Second-order bounds on the double occupancy of C2 in phosphinine

Phosphinine, C₅H₅P, is the planar ring P–CH–CH–CH–CH–CH, numbered 1 to 6 in that order. The ring atoms lie on a circle in the yz plane, with z pointing from its centre to P1 and numbers increasing from +z towards +y, and outside bonds are radial. Its bonds, and their symmetric copies, are P1–C2 = 1.74, C2–C3 = 1.40, C3–C4 = 1.40 and C–H = 1.09 Å. Ĥ is the Coulomb Hamiltonian of 6 π electrons (44 more are frozen) in 6 orbitals: π₁² π₂² π₃² of Hartree–Fock (RHF) in cc-pVDZ, and the 3 virtual π combinations closest to the STO-3G space. Its rounded integrals define a finite-basis problem, not the continuum one. Energies are in Eh, with totals counted from E(RHF) = −532.973 Eh. The Fock levels are π₁ −0.491 (23% on C4), π₂ −0.358 (27% each on C2 and C6), π₃ −0.318 (39% on P1), π₄ 0.169 (44% on P1), π₅ 0.222 (27% each on C3 and C5) and π₆ 0.414 (26% on C4). Percentages are uncertified weights of orbitals on atoms and, below, of vectors in excitations i → a of the RHF determinant (only the largest are listed).

ψ is the lowest of 95 ¹A₁ states (in C₂v), and A is the double occupancy of C2, n↑n↓ in its atomic π orbital, averaged over its C₂v images. Operators are projected on these states. Atomic orbitals are the valence STO-3G functions, projected on the active orbitals and Löwdin-orthogonalized. Enclose ⟨A⟩ in ψ with a width quadratic in the error of the trial states φ: configuration interaction truncated by excitation rank. A sharp floor under the second level may be used. Bounds are rounded outwards. Widths are taken from the printed bounds; other table entries, intermediate steps and diagnostics use unrounded values.

As exceptions, shares of the width and ratios quoted in the text come from the printed numbers. The bound s on the sine of φ's angle to ψ is rounded up.

On the ¹A₁ states, verified factorizations give A₋ = 0 ≤ A ≤ A₊ = 1. The second ¹A₁ level (42% π₃ → π₄), rounded down, is β = 0.261. A verified Cholesky factorization of Ĥ − β plus a rank-one term proves that only ψ lies below it (this step needs the whole matrix, and is not timed below). Let E and a be the means in φ, r = (Ĥ − E)φ, σ = ‖r‖ and f = (A − a)φ. By Temple and Eckart, the sine of φ's angle to ψ is at most s = σ/√(σ² + (β − E)²).

For x ⊥ φ, subtracting [Ĥ, |x⟩⟨φ| − |φ⟩⟨x|] from A leaves ⟨A⟩ unchanged since ψ is an eigenstate (the hypervirial theorem). In φ, the mean becomes a′ = a − 2⟨r, x⟩ and the spread ρ = ‖f − Kx‖, where K is Ĥ − E projected off φ. Splitting ψ along and across φ then puts ⟨A⟩ between a′ ∓ 2sρ + s²(A∓ − a′ ∓ 2σ‖x‖), and solving Kx ≈ f removes the term linear in s.

CISDTQ has E = −0.0634 and σ = 0.008599, so s = 0.008599/√(0.008599² + 0.3244²) ≈ 0.0265. It has a = 0.198526, ‖f‖ = 0.2848 and ⟨r, f⟩ = 4.92×10⁻⁵. On f, K has mean 0.56010 and root mean square 0.59314, so the best multiple is x = (0.56010/0.59314²) f = 1.59 f, with ρ = 0.2848×√(1 − (0.56010/0.59314)²) ≈ 0.0937. With x minimizing ρ among m vectors f, Kf, …:
m | ms | ρ | ‖x‖ | a′ | 2sρ | lower | upper
0 | – | 0.285 | 0 | 0.198526 | 0.0151 | 0.183 | 0.215
1 | 0.7 | 0.0937 | 0.453 | 0.198369 | 0.00497 | 0.193 | 0.204
2 | 2 | 0.0327 | 0.565 | 0.198413 | 0.00174 | 0.1965 | 0.2008
4 | 3 | 0.00722 | 0.593 | 0.198406 | 0.000383 | 0.1978 | 0.1994
8 | 5 | 0.000354 | 0.596 | 0.198394 | 1.87×10⁻⁵ | 0.19822 | 0.19899
16 | 7 | 7.91×10⁻⁷ | 0.596 | 0.198393 | 4.19×10⁻⁸ | 0.19824 | 0.19897

At m = 8 the bounds are 0.198394 − 1.87×10⁻⁵ − 0.000702×(0.198 + 0.010) and 0.198394 + 1.87×10⁻⁵ + 0.000702×(0.802 + 0.010). The two terms in ρ are then 4.9% of the width, against 94% at m = 0. The last x is 41% π₂ → π₅, 18% π₃ → π₄ and 9.2% π₁ → π₄, and its largest contribution to a′ − a is −0.00012 (π₁² π₂² π₃² → π₄² π₅² π₆²).

Diagonalization gives 0.19839, from which these errors are counted. Each row uses the first m within 15% of its best width (before clipping to A's range), and the last column divides its width by 0.0758, the distance from RHF's 0.2742 to the uncertified true 0.1984 (A₋ or A₊ marks a bound no better than that):
φ | dimension | σ | s | error of a | of the last a′ | width at m = 0 | m used | lower | upper | relative width
RHF | 1 | 0.213 | 0.632 | 0.076 | −0.0063 | 1.0 | 4 | A₋ | 0.67 | 8.8
CISD | 31 | 0.0699 | 0.214 | 0.0088 | 0.00021 | 0.30 | 8 | 0.185 | 0.240 | 0.73
CISDT | 64 | 0.0638 | 0.195 | 0.0071 | 0.00018 | 0.27 | 8 | 0.187 | 0.233 | 0.61
CISDTQ | 89 | 0.00860 | 0.0265 | 0.00013 | −6.7×10⁻⁷ | 0.032 | 8 | 0.19822 | 0.19899 | 0.010
CISDTQ5 | 94 | 0.00850 | 0.0262 | 0.00012 | 4.0×10⁻⁸ | 0.031 | 8 | 0.19823 | 0.19897 | 0.0098

From CISD to CISDTQ5, s falls 8.2-fold, the plain width 9.7-fold and the corrected one 74-fold. The RHF value, 0.274166, is first excluded by CISD, and CISDTQ proves that correlation in this space lowers ⟨A⟩ by 0.07519 to 0.07593.